Ten impenetrable particles of unequal masses

Point particles of masses 4, 1, 4, 2, 6, 2, 6, 4, 6 and 4 keep that order in a hard box of length 1. H = −Σ(1/mᵢ)∂ᵢ², and ψ vanishes at every contact, so this is a billiard in a 10-simplex. Bound its ground energy E, in units of π².

Bounds are rounded outwards (lower ones down, upper ones up). Percentages come from the printed bounds.

Equal masses m are free fermions with E = 385/m, and adding mass lowers E, so 385/6 ≤ E ≤ 385.

Let s₀, …, s₁₀ be the gaps. Their product φ is positive, and its local energy Hφ/φ, whose minimum is a lower bound (Barta), is 1/(2s₀s₁) + 2/(s₁s₂) + 1/(2s₂s₃) + 1/(s₃s₄) + 1/(3s₄s₅) + 1/(s₅s₆) + 1/(3s₆s₇) + 1/(2s₇s₈) + 1/(3s₈s₉) + 1/(2s₉s₁₀). Apply AM–GM with the weights (5, 8, 3, 7, 2, 7, 3, 5, 3, 6)/49. The resulting monomial is least at s = (5, 13, 11, 10, 9, 9, 10, 8, 8, 9, 6)/98, so π²E ≥ 8×49³/(5⁵·6⁶·8²⁴·9²⁷·10²⁰·11¹¹·12⁵·13¹³·14¹⁴·18⁶·20¹⁰·24⁶)^(1/49), or E ≥ 76.09.

Dropping the kinetic energy of every (k + 1)-th particle turns it into a wall that may stand anywhere. A block between walls costs e/length², and by Hölder the blocks together cost at least (Σ∛e)³. Unequal blocks are triangles and tetrahedra, certified by finite elements. Their e and all cube roots are rounded down.

k | frozen particles | blocks' masses and e | cost
1 | 1, 3, 5, 7, 9 | (1) 1; (2) 1/2; (2) 1/2; (4) 1/4; (4) 1/4 | (1 + 0.793 + 0.793 + 0.629 + 0.629)³ ≥ 56.80
1 | 2, 4, 6, 8, 10 | (4) 1/4; (4) 1/4; (6) 1/6; (6) 1/6; (6) 1/6 | (0.629 + 0.629 + 0.550 + 0.550 + 0.550)³ ≥ 24.59
2 | 1, 4, 7, 10 | (1, 4) 2.812; (6, 2) 1.555; (4, 6) 1.031 | (1.411 + 1.158 + 1.010)³ ≥ 45.84
2 | 2, 5, 8 | (4) 1/4; (4, 2) 1.821; (2, 6) 1.555; (6, 4) 1.031 | (0.629 + 1.221 + 1.158 + 1.010)³ ≥ 64.86
2 | 3, 6, 9 | (4, 1) 2.812; (2, 6) 1.555; (6, 4) 1.031; (4) 1/4 | (1.411 + 1.158 + 1.010 + 0.629)³ ≥ 74.51
3 | 1, 5, 9 | (1, 4, 2) 7.895; (2, 6, 4) 4.173; (4) 1/4 | (1.991 + 1.609 + 0.629)³ ≥ 75.63
3 | 2, 6, 10 | (4) 1/4; (4, 2, 6) 3.962; (6, 4, 6) 2.662 | (0.629 + 1.582 + 1.385)³ ≥ 46.50
3 | 3, 7 | (4, 1) 2.812; (2, 6, 2) 5.418; (4, 6, 4) 3.132 | (1.411 + 1.756 + 1.463)³ ≥ 99.25
3 | 4, 8 | (4, 1, 4) 6.027; (6, 2, 6) 3.514; (6, 4) 1.031 | (1.819 + 1.520 + 1.010)³ ≥ 82.25

Each particle moves in k of its k + 1 rows, so E ≥ 56.80 + 24.59 ≥ 81.39, E ≥ (45.84 + 64.86 + 74.51)/2 ≥ 92.60 and E ≥ (75.63 + 46.50 + 99.25 + 82.25)/3 ≥ 101.2. From above, try Πsᵃ, with a power a for each gap.

gap | adjacent Σ1/m | a | Σ(1/m)/(2a − 1) | mean s
s₀ | 1/4 | 1 | 1/4 | 3/41.5 = 0.072
s₁ | 1/4 + 1 = 5/4 | 7/4 | 1/2 | 4.5/41.5 = 0.108
s₂ | 1 + 1/4 = 5/4 | 7/4 | 1/2 | 4.5/41.5 = 0.108
s₃ | 1/4 + 1/2 = 3/4 | 3/2 | 3/8 | 4/41.5 = 0.096
s₄ | 1/2 + 1/6 = 2/3 | 3/2 | 1/3 | 4/41.5 = 0.096
s₅ | 1/6 + 1/2 = 2/3 | 3/2 | 1/3 | 4/41.5 = 0.096
s₆ | 1/2 + 1/6 = 2/3 | 3/2 | 1/3 | 4/41.5 = 0.096
s₇ | 1/6 + 1/4 = 5/12 | 5/4 | 5/18 | 3.5/41.5 = 0.084
s₈ | 1/4 + 1/6 = 5/12 | 5/4 | 5/18 | 3.5/41.5 = 0.084
s₉ | 1/6 + 1/4 = 5/12 | 5/4 | 5/18 | 3.5/41.5 = 0.084
s₁₀ | 1/4 | 1 | 1/4 | 3/41.5 = 0.072

With Σ(2a + 1) = 41.5 and the fourth column's sum, Dirichlet's integral gives π²E ≤ 40.5×39.5×(89/24)/4. A polynomial factor improves on it:

degree | terms | E ≤ | excess over 101.2 | time
0 | 1 | 150.3 | 49% | 10 ms
1 | 11 | 148.8 | 47% | 10 ms
2 | 66 | 136.3 | 35% | 20 ms
3 | 286 | 132.9 | 31% | 0.2 s

So 101.2 ≤ E ≤ 132.9, where the lower bound is that of k = 3. The last trial state has the mean gaps (0.071, 0.117, 0.117, 0.099, 0.096, 0.095, 0.094, 0.081, 0.081, 0.080, 0.069).